Lower bounds from spin-reflection positivity for a 12-site piece of the square lattice in the extended Hubbard model

The sites, with one orbital each, lie on a square grid:

 1   2   3
 4   5   6   7
     8       9
    10  11  12

The 14 nearest-neighbour bonds are 1–2–3, 4–5–6–7, 10–11–12, 1–4, 2–5, 3–6, 5–8, 7–9, 8–10 and 9–12. The Hamiltonian is H = −t Σ hᵢⱼ + U Σ nᵢ↑nᵢ↓ + V Σ (nᵢ − 1)(nⱼ − 1), where hᵢⱼ = Σσ (c†ᵢσ cⱼσ + h.c.) hops along a bond. Here t = 1, U = 6 and V = 1.5 on the bonds, so energies are in units of t.

E(M) is the lowest energy of this finite lattice model with 12 electrons and Sᶻ = M, that is, with total spin at least M. We certify these energies and the spin gap.

Bounds are rounded outwards (lower ones down, upper ones up), unless marked ≈. Differences and percentages come from the printed numbers, and errors marked < are rounded up.

Sites 1, 3, 5, 7, 10 and 12 form one sublattice, against six in the other, and we start from half the difference, M = 0. Exchange particles and holes for the down spins, with a sign on one sublattice. A state becomes a 924×924 matrix W, indexed by the occupations a of six up electrons and b of six down holes. H acts as L(W) = TW + WT + D∘W, where T is the spinless hopping, ∘ multiplies entries, and D(a, b) = ½Σᵢⱼ Vᵢⱼ(aᵢ − bᵢ)(aⱼ − bⱼ) with Vᵢᵢ = 6. Moving one electron from site 1 to 2 costs D = 6 − 1.5 = 4.5. The matrix V has no eigenvalue below 2.07, so the cross term −a·Vb is minus a Gram matrix.

Replacing a Hermitian W by |W| can't raise that term and changes no other, so some lowest state has W₀ ⪰ 0 (Lieb). If W ≻ 0 and L(W) ⪰ eW, then E(0) tr(W₀W) = tr(W₀L(W)) ≥ e tr(W₀W). This matrix form of Barta's bound needs only 924×924 factorizations for 853,776 amplitudes. The one-electron levels are ±2.617, ±1.797, ±1.504, ±1.063, ±0.729 and 0 (twice). W = 1 has L(W) = 2T, so the lowest six give e ≈ 2×(−7.710) = −15.420. The best determinant found gives −5.56130 and a converged Lanczos vector −6.70194. Errors below are measured from the latter, as shares of the correlation energy between the two, 1.14064.

The matrix exp(−βT) is a projected spin-density-wave state, and multiplying its entries by exp(−gD), a Jastrow factor, keeps it positive. With tr W² = 1 and δ = 10⁻⁷ added to the diagonal, the largest e and the Rayleigh quotient bracket E(0) (a dash is below −100):

β | g = 0 | g = 0.05 | g = 0.1 | g = 0.2 | g = 0.3
0.2 | [−10.2, −4.4] | [−11.0, −3.8] | [−11.8, −3.2] | [−12.9, −2.2] | [−13.8, −1.4]
0.4 | [−13.1, −5.86] | [−8.4, −5.6] | [−9.3, −5.1] | [−11.0, −3.8] | [−12.4, −2.7]
0.5 | [−28, −5.84] | [−9.3, −6.00] | [−8.4, −5.70] | [−10.3, −4.5] | [−11.9, −3.2]
1 | [–, −4.1] | [−39, −5.6] | [−13.7, −6.31] | [−8.5, −6.07] | [−10.3, −4.7]
2 | [–, −2.1] | [−67, −4.2] | [−26, −5.6] | [−12.1, −6.39] | [−11.3, −5.5]
5 | [–, −1.3] | [−80, −3.6] | [−38, −5.1] | [−21, −6.23] | [−16.0, −5.5]

The best lower bound here, at β = 0.5 and g = 0.1, errs by 149%, and the best upper bound, at β = 2 and g = 0.2, by 27%. Lanczos vectors grown from W = 1 needn't be positive, so δ is tuned for their lower bounds.

steps | least eigenvalue of W | δ | E(0) ≥ | error | E(0) ≤ | error
4 | −0.01 | 0.03 | −9.26 | 224% | −5.753 | 83%
8 | −0.006 | 0.03 | −9.30 | 228% | −6.509 | 17%
12 | −0.003 | 0.03 | −9.96 | 286% | −6.666 | 3.2%
16 | −4×10⁻⁴ | 0.01 | −8.54 | 161% | −6.6968 | 0.45%
24 | −3×10⁻⁵ | 0.001 | −7.50 | 70% | −6.70188 | 0.0053%
32 | 2×10⁻⁶ | 10⁻⁴ | −6.84 | 12% | −6.70194 | <0.0009%

After 119 Lanczos steps, W's eigenvalues begin 0.477, 0.466, 0.209, 0.197 and 0.170. With δ = 10⁻⁹ it proves −6.70195 ≤ E(0) ≤ −6.70194, in 14 s. Other sectors go the same way.

M | size of W | free electrons | E(M) ≥ | E(M) ≤ | E(M) − E(M − 1)
0 | 924 | −15.420 | −6.7020 | −6.7019 | –
1 | 792 | −15.420 | −6.4382 | −6.4381 | [0.2637, 0.2639]
2 | 495 | −13.962 | −5.8281 | −5.8279 | [0.6100, 0.6103]
3 | 220 | −11.836 | −4.8553 | −4.8552 | [0.9726, 0.9729]
4 | 66 | −8.828 | −3.6309 | −3.6308 | [1.2243, 1.2245]
5 | 12 | −5.234 | −2.2134 | −2.2133 | [1.4174, 1.4176]
6 | 1 | 0.000 | 0.0000 | 0.0000 | [2.2133, 2.2134]

So the ground state is a singlet, and the lowest state of higher spin is 0.2637 to 0.2639 above it, against 0.000 for free electrons.